Cutting planes from counting electrons and coupling spins: 10 electrons in 8 orbitals of Fe(CO)₂

Fe(CO)₂, linear at the metal. It lies along z. Bond lengths in Å: C4–O5 1.15. We keep 10 electrons in 8 atom-centred combinations of ROHF/def2-SVP orbitals of the triplet, and freeze the other 44. They are 1 = py(C4), 2 = py(O5), 3 = dyz(Fe), 4 = dxz(Fe), 5 = sd(Fe), 6 = dxy(Fe), 7 = dx²−y²(Fe), 8 = sd′(Fe).

H = Σ h_pq E_pq + ½ Σ (pq|rs)(E_pq E_rs − δ_qr E_ps), where E_pq = a_p†a_q + b_p†b_q, and a and b annihilate up and down electrons. Our bounds are for this finite model, defined by these rounded integrals, with h_pq = h_qp, (pq|rs) = (qp|rs) = (rs|pq) and all others zero. Repulsion integrals under 3 were replaced by their mean field. All energies are in millihartree.
h11 = −2940, h22 = −2665, h33 = −5490, h44 = −5354, h55 = −4202, h66 = −5787, h77 = −5789, h88 = −4038, h12 = −138, h13 = −44, h14 = 1, h16 = −1, h17 = 7, h23 = 38, h27 = −3, h36 = −1, h37 = 30, h46 = 53, h58 = 1469, h78 = −1
(11|11) = 644, (11|22) = 391, (11|33) = 272, (11|44) = 281, (11|55) = 246, (11|66) = 269, (11|77) = 269, (11|88) = 287, (22|22) = 834, (22|33) = 175, (22|44) = 183, (22|55) = 168, (22|66) = 175, (22|77) = 175, (22|88) = 184, (33|33) = 785, (33|44) = 699, (33|55) = 538, (33|66) = 780, (33|77) = 778, (33|88) = 555, (44|44) = 727, (44|55) = 521, (44|66) = 747, (44|77) = 750, (44|88) = 539, (55|55) = 435, (55|66) = 559, (55|77) = 559, (55|88) = 430, (66|66) = 906, (66|77) = 865, (66|88) = 572, (77|77) = 907, (77|88) = 572, (88|88) = 457
(12|12) = 7, (18|18) = 9, (34|34) = 28, (35|35) = 12, (36|36) = 30, (37|37) = 32, (38|38) = 13, (45|45) = 12, (46|46) = 30, (47|47) = 28, (48|48) = 13, (56|56) = 23, (57|57) = 23, (58|58) = 117, (67|67) = 21, (68|68) = 21, (78|78) = 21
(11|13) = 4, (11|58) = −25, (22|12) = −10, (22|13) = 6, (22|23) = −7, (22|58) = −8, (33|12) = −7, (33|13) = 18, (33|23) = −8, (33|37) = −6, (33|46) = −4, (33|57) = −12, (33|58) = −228, (33|78) = 10, (44|12) = −7, (44|13) = 14, (44|23) = −7, (44|46) = −8, (44|57) = 12, (44|58) = −215, (44|78) = −9, (55|12) = −5, (55|13) = 8, (55|23) = −4, (55|46) = −4, (55|58) = −143, (66|12) = −7, (66|13) = 18, (66|17) = 3, (66|23) = −9, (66|37) = −15, (66|46) = −11, (66|58) = −236, (77|12) = −7, (77|13) = 18, (77|17) = 3, (77|23) = −9, (77|37) = −7, (77|46) = −18, (77|58) = −237, (88|12) = −6, (88|13) = 10, (88|23) = −4, (88|46) = −3, (88|58) = −158
(13|58) = −9, (23|58) = 4, (34|56) = 12, (34|68) = −10, (35|37) = 4, (35|38) = −9, (35|46) = −4, (36|45) = −4, (36|47) = 13, (36|48) = 7, (36|67) = 4, (37|38) = −7, (37|46) = −12, (38|46) = 7, (45|47) = −4, (45|48) = −8, (47|48) = 6, (47|67) = 4, (56|68) = −16, (57|78) = −16

How far can a lower bound on the energy E of the lowest triplet be raised by linear inequalities that can be derived by hand, with no new matrix conditions? The variational 2-RDM (two-electron reduced density matrix) lower bound, or bootstrap, is a semidefinite program. Its unknowns are the one- and two-body moments (expectation values), and it minimizes ⟨H⟩ under conditions that the true state meets. The moments that it finds, the minimizer, need not be those of any state. They can be taken real, and averaged over spin rotations. For an open shell, averaging over rotations makes the program smaller but the bound weaker. We start with the sum rules ⟨N⟩ = 10, ⟨E_pq N⟩ = 10⟨E_pq⟩ and ⟨S²⟩ = 2, and with ⟨O†O⟩ ≥ 0 for every O that removes two electrons (the P condition), adds two (Q) or moves one (G). At each step we try several further conditions, and keep the cheapest that gains at least half as much as the best.

For orbital 1, say, α1 = a1†a1, β1 = b1†b1, α1′ = 1 − α1, n1 = E11, m1 = 2 − n1, q1 = n1 − 1, S1 is its spin, and z1, s1 and d1 project on zero, single and double occupation. A configuration lists the number of electrons in each orbital. The upper bound comes from a trial state, here the lowest triplet eigenvector, at −25836.514. Its main configurations, with their weights rounded down, are 11222110 38.8%, 02222110 35.4%, 12122110 9.5%, 21122110 3.7%, 20222110 2.4%, 12121111 1.4%. Numbers are computed in floating point unless they are called proved. Proved bounds are rounded outwards. Unproved energies and gains can be off by 1 in their last digit, as we round them so that they add up. Working uses the printed numbers, an expectation value given without working uses the unrounded moments, and a 0 may be a small number rounded.

Step 1. P, Q and G give −25858.817, which leaves a gap of 22.303. We show a few of the moments, rounded, in units of 10⁻³. We mostly pick ones that differ a lot from the trial state's, or that a test below depends on.
moment | meaning | trial state | minimizer
d8 | sd′(Fe) doubly occupied | 25 | 46
m4 | holes in dxz(Fe) | 28 | 128
q6 | excess electrons in dxy(Fe) | 28 | 126
q7 | excess electrons in dx²−y²(Fe) | 32 | 125
s6 | dxy(Fe) singly occupied | 972 | 872
m4q7 | holes in dxz(Fe) times excess electrons in dx²−y²(Fe) | 23 | 77
E85 | an electron from sd(Fe) to sd′(Fe) | −52 | −61
Against the trial state, the minimizer changes the terms of H that move no electrons by +5.34. Among the others, it saves most on moving an electron from sd(Fe) to sd′(Fe) (−14.40), then an electron from dyz(Fe) to py(C4) (−7.20).

To find the numbered tests, we scan thousands of simple inequalities at the minimizer, and pick a few that it breaks, favouring short ones with a large estimated gain.

(1) X = α6 + β6 + α7 + β7 − α4′ − 2 takes integer values, so X(X − 1) ≥ 0.
⟨½X(X − 1)⟩ = ⟨3 + 3 α4′ − 2 α6 − 2 β6 − 2 α7 − 2 β7 − α4′α6 − α4′β6 − α4′α7 − α4′β7 + α6β6 + α6α7 + β6α7 + α6β7 + β6β7 + α7β7⟩ = 3000 + 3(64) − 2(563) − 2(563) − 2(562) − 2(562) − 48 − 55 − 47 − 55 + 127 + 368 + 247 + 247 + 368 + 126 = −30, which is impossible. The trial state gives 12.7. Mixing in 30/42.7 ≈ 70% of the trial state would repair it, so alone it can close at most that much of the gap.

(2) The spin of sd(Fe) can couple to sd′(Fe) only while that holds one electron, and S5·S8 is −¾ in a singlet and ¼ in a triplet. So S5·S8 ≥ −¾ s8.
⟨¾ s8 + S5·S8⟩ = ¾(16) + (−21) = −9, which is impossible. The trial state gives 18.7. So alone it can close at most 9/27.7 ≈ 32% of the gap.

(3) X = q6 + q7 − m4, the electrons in dxz(Fe), dxy(Fe) and dx²−y²(Fe) less 4, takes integer values, so X² ≥ X.
⟨X⟩ = ⟨q6 + q7 − m4⟩ = 126 + 125 − 128 = 123
⟨X²⟩ = ⟨2 + m4 + 2 z4 − s6 − s7 − 2 m4q6 − 2 m4q7 + 2 q6q7⟩ = 2000 + 128 + 2(5) − 872 − 873 − 2(77) − 2(77) + 2(−21) = 43
⟨½X(X − 1)⟩ = ½(43) − ½(123) = −40, which is impossible. The trial state gives 1.9.

A triangle inequality says that the probabilities of an occupation pattern on three spin orbitals and of its opposite have a nonnegative sum.
A condition's cost is its number of Lagrange multipliers: one for an equation or inequality, and r(r + 1)/2 for each spin block with r rows, which makes 6304 for P, Q and G. Its gain is the rise in the bound when we add it and solve again.
condition | cost | gain
(1) alone | 1 | 0.843
(2) alone | 1 | 0.163
(3) alone | 1 | 1.115
(1), (2) and (3) | 3 | 1.518
(2) for every choice of orbitals | 56 | 0.163
(3) for every choice of orbitals | 56 | 1.115
(1) for every choice of orbitals | 168 | 0.843
all triangle inequalities | 1120 | 1.422
We keep (3) alone, and the gap falls to 21.188.

Step 2.
moment | meaning | trial state | minimizer
d8 | sd′(Fe) doubly occupied | 25 | 46
m4 | holes in dxz(Fe) | 28 | 153
m5n8 | holes in sd(Fe) times electrons in sd′(Fe) | 137 | 187
S4·S6 | spin correlation of dxz(Fe) and dxy(Fe) | 0 | 20
E85 | an electron from sd(Fe) to sd′(Fe) | −52 | −69

(4) W = 2 S5·S8 + S2·S8 vanishes unless sd′(Fe) has an unpaired electron. If only orbital 5 has one too, W ≥ −3/2, and if only 2 has, W ≥ −¾. If both have, W is ¾ in the quartet and −¾ ± ½√3 in the doublets. So, rounding down, W ≥ −(13/8) s8.
⟨(13/8) s8 + 2 S5·S8 + S2·S8⟩ = (13/8)(18) + 2(−23) + (−3) = −19.75, which is impossible. The trial state gives 41. So alone it can close at most 19.75/60.75 ≈ 33% of the gap.

(5) While dxz(Fe) holds one electron, the other orbitals have spin ½ or 3/2, to make 1 in all. Then S4·S = ½(S² + S4² − (S − S4)²) is 1 or −½. So S4·S ≤ s4.
⟨S4·S⟩ = ⟨¾ s4 + S1·S4 + S2·S4 + S3·S4 + S4·S5 + S4·S6 + S4·S7 + S4·S8⟩ = ¾(142) + 4 + 2 + 17 + 3 + 20 + 20 + 6 = 178.5
⟨s4 − S4·S⟩ = 142 − 178.5 = −36.5, which is impossible. The trial state gives 1.

(6) X = α5′ + β5′ − α8 takes integer values, so X(X − 1) ≥ 0.
⟨½X(X − 1)⟩ = ⟨α8 + α5′β5′ − α5′α8 − β5′α8⟩ = 55 + 30 − 54 − 39 = −8, which is impossible. The trial state gives 0.9.

condition | cost | gain
(4) alone | 1 | 0.240
(5) alone | 1 | 0.490
(6) alone | 1 | 0.183
(1) alone | 1 | 0.163
(5) for every choice of orbitals | 8 | 0.494
(6) for every choice of orbitals | 56 | 0.183
(4) for every choice of orbitals | 336 | 0.240
all triangle inequalities | 1120 | 0.776
We keep (5) alone, and the gap falls to 20.698.

Step 3.
moment | meaning | trial state | minimizer
d8 | sd′(Fe) doubly occupied | 25 | 46
m4 | holes in dxz(Fe) | 28 | 117
q1 | excess electrons in py(C4) | −316 | −267
s6 | dxy(Fe) singly occupied | 972 | 907
E85 | an electron from sd(Fe) to sd′(Fe) | −52 | −69

(7) W = 3 S5·S8 − S6·S8 vanishes unless sd′(Fe) has an unpaired electron. If only orbital 5 has one too, W ≥ −9/4, and if only 6 has, W ≥ −¼. If both have, W is ½ in the quartet and −½ ± ½√13 in the doublets. So, rounding down, W ≥ −(19/8) s8.
⟨(19/8) s8 + 3 S5·S8 − S6·S8⟩ = (19/8)(20) + 3(−24) − 8 = −32.5, which is impossible. The trial state gives 62. So alone it can close at most 32.5/94.5 ≈ 34% of the gap.

(8) X = q1 + q2, the electrons in py(C4) and py(O5) less 2, takes integer values, so X² ≥ X.
⟨X⟩ = ⟨q1 + q2⟩ = −267 + 483 = 216
⟨X²⟩ = ⟨2 − s1 − s2 + 2 q1q2⟩ = 2000 − 574 − 475 + 2(−373) = 205
⟨½X(X − 1)⟩ = ½(205) − ½(216) = −5.5, which is impossible. The trial state gives 1. So alone it can close at most 5.5/6.5 ≈ 85% of the gap.

condition | cost | gain
(7) alone | 1 | 0.243
(8) alone | 1 | 0.563
(7) and (8) | 2 | 0.934
(8) for every choice of orbitals | 28 | 0.575
(7) for every choice of orbitals | 336 | 0.303
(4) for every choice of orbitals | 336 | 0.189
all triangle inequalities | 1120 | 0.638
We keep (8) alone, and the gap falls to 20.135.

Step 4. The unit is now 10⁻⁴.
moment | meaning | trial state | minimizer
d8 | sd′(Fe) doubly occupied | 253 | 458
m4 | holes in dxz(Fe) | 282 | 1158
s6 | dxy(Fe) singly occupied | 9724 | 9087
m5n8 | holes in sd(Fe) times electrons in sd′(Fe) | 1365 | 1909
E85 | an electron from sd(Fe) to sd′(Fe) | −524 | −674
Against the trial state, the minimizer changes the terms of H that move no electrons by +10.01. Among the others, it saves most on moving an electron from sd(Fe) to sd′(Fe) (−15.76), then an electron from dyz(Fe) to py(C4) (−6.14), then a pair from sd(Fe) to sd′(Fe) (−5.37).

(9) W = 3 S5·S8 − S7·S8 vanishes unless sd′(Fe) has an unpaired electron. If only orbital 5 has one too, W ≥ −9/4, and if only 7 has, W ≥ −¼. If both have, W is ½ in the quartet and −½ ± ½√13 in the doublets. So, rounding down, W ≥ −(19/8) s8.
⟨(19/8) s8 + 3 S5·S8 − S7·S8⟩ = (19/8)(219) + 3(−257) − 92 ≈ −343, which is impossible. The trial state gives 621. So alone it can close at most 343/964 ≈ 36% of the gap.

(10) X = β4′ + α5′ + β5′ − α8 − β8 takes integer values, so X(X − 1) ≥ 0.
⟨½X(X − 1)⟩ = ⟨α8 + β8 + β4′α5′ + β4′β5′ − β4′α8 − β4′β8 + α5′β5′ − α5′α8 − β5′α8 − α5′β8 − β5′β8 + α8β8⟩ = 568 + 568 + 49 + 53 − 74 − 81 + 316 − 563 − 392 − 392 − 563 + 458 = −53, which is impossible. The trial state gives 17.7. So alone it can close at most 53/70.7 ≈ 75% of the gap.

condition | cost | gain
(9) alone | 1 | 0.401
(10) alone | 1 | 0.077
(9) and (10) | 2 | 0.434
(10) for every choice of orbitals | 168 | 0.080
(9) for every choice of orbitals | 336 | 0.451
(7) for every choice of orbitals | 336 | 0.451
all triangle inequalities | 1120 | 0.572
We keep (9) alone, and the gap falls to 19.734.

One more scan finds no promising inequality that differs much from the earlier tests, so we stop.

Erdahl's T1 condition is ⟨O†O + OO†⟩ ≥ 0 for any sum O of products of three annihilators. The three-body terms cancel. T2 is like T1, but for products of a creator followed by two annihilators. T2′ extends T2 by letting each of its two squares add its own single annihilators, on any of the same orbitals, to O.
These four additions cost 4, and close 12% of the gap. Leaving out each addition in turn would lose 1.469, 0.542, 0.692 and 0.401. For comparison, P, Q and G would leave 13.818 with all of T1 at a cost of 15792, or 2.988 with all of T2′ at a cost of 164856. On top of all of T2′, our inequalities would still gain 0.338, so it doesn't imply them all.

For the member of the multiplet with Sz = S, which S₊ annihilates, instead of the average over rotations, P, Q and G alone would cost 18200 and leave an energy gap of 8.935.

For the conditions that we kept, the Lagrange multipliers write H as a constant plus terms with nonnegative expectation values (a sum-of-squares certificate, too long to print). Rounding them and the trial state, checking in exact arithmetic and rounding the result outwards proves −25856.248 ≤ E ≤ −25836.513.
Evaluating the certificate in the trial state shows where the remaining gap is, rounded so as to add up: 0.889 in P, 3.182 in Q, 14.195 in G, 0.119 in (3), 0.026 in (5), 0.237 in (8) and 1.086 in (9).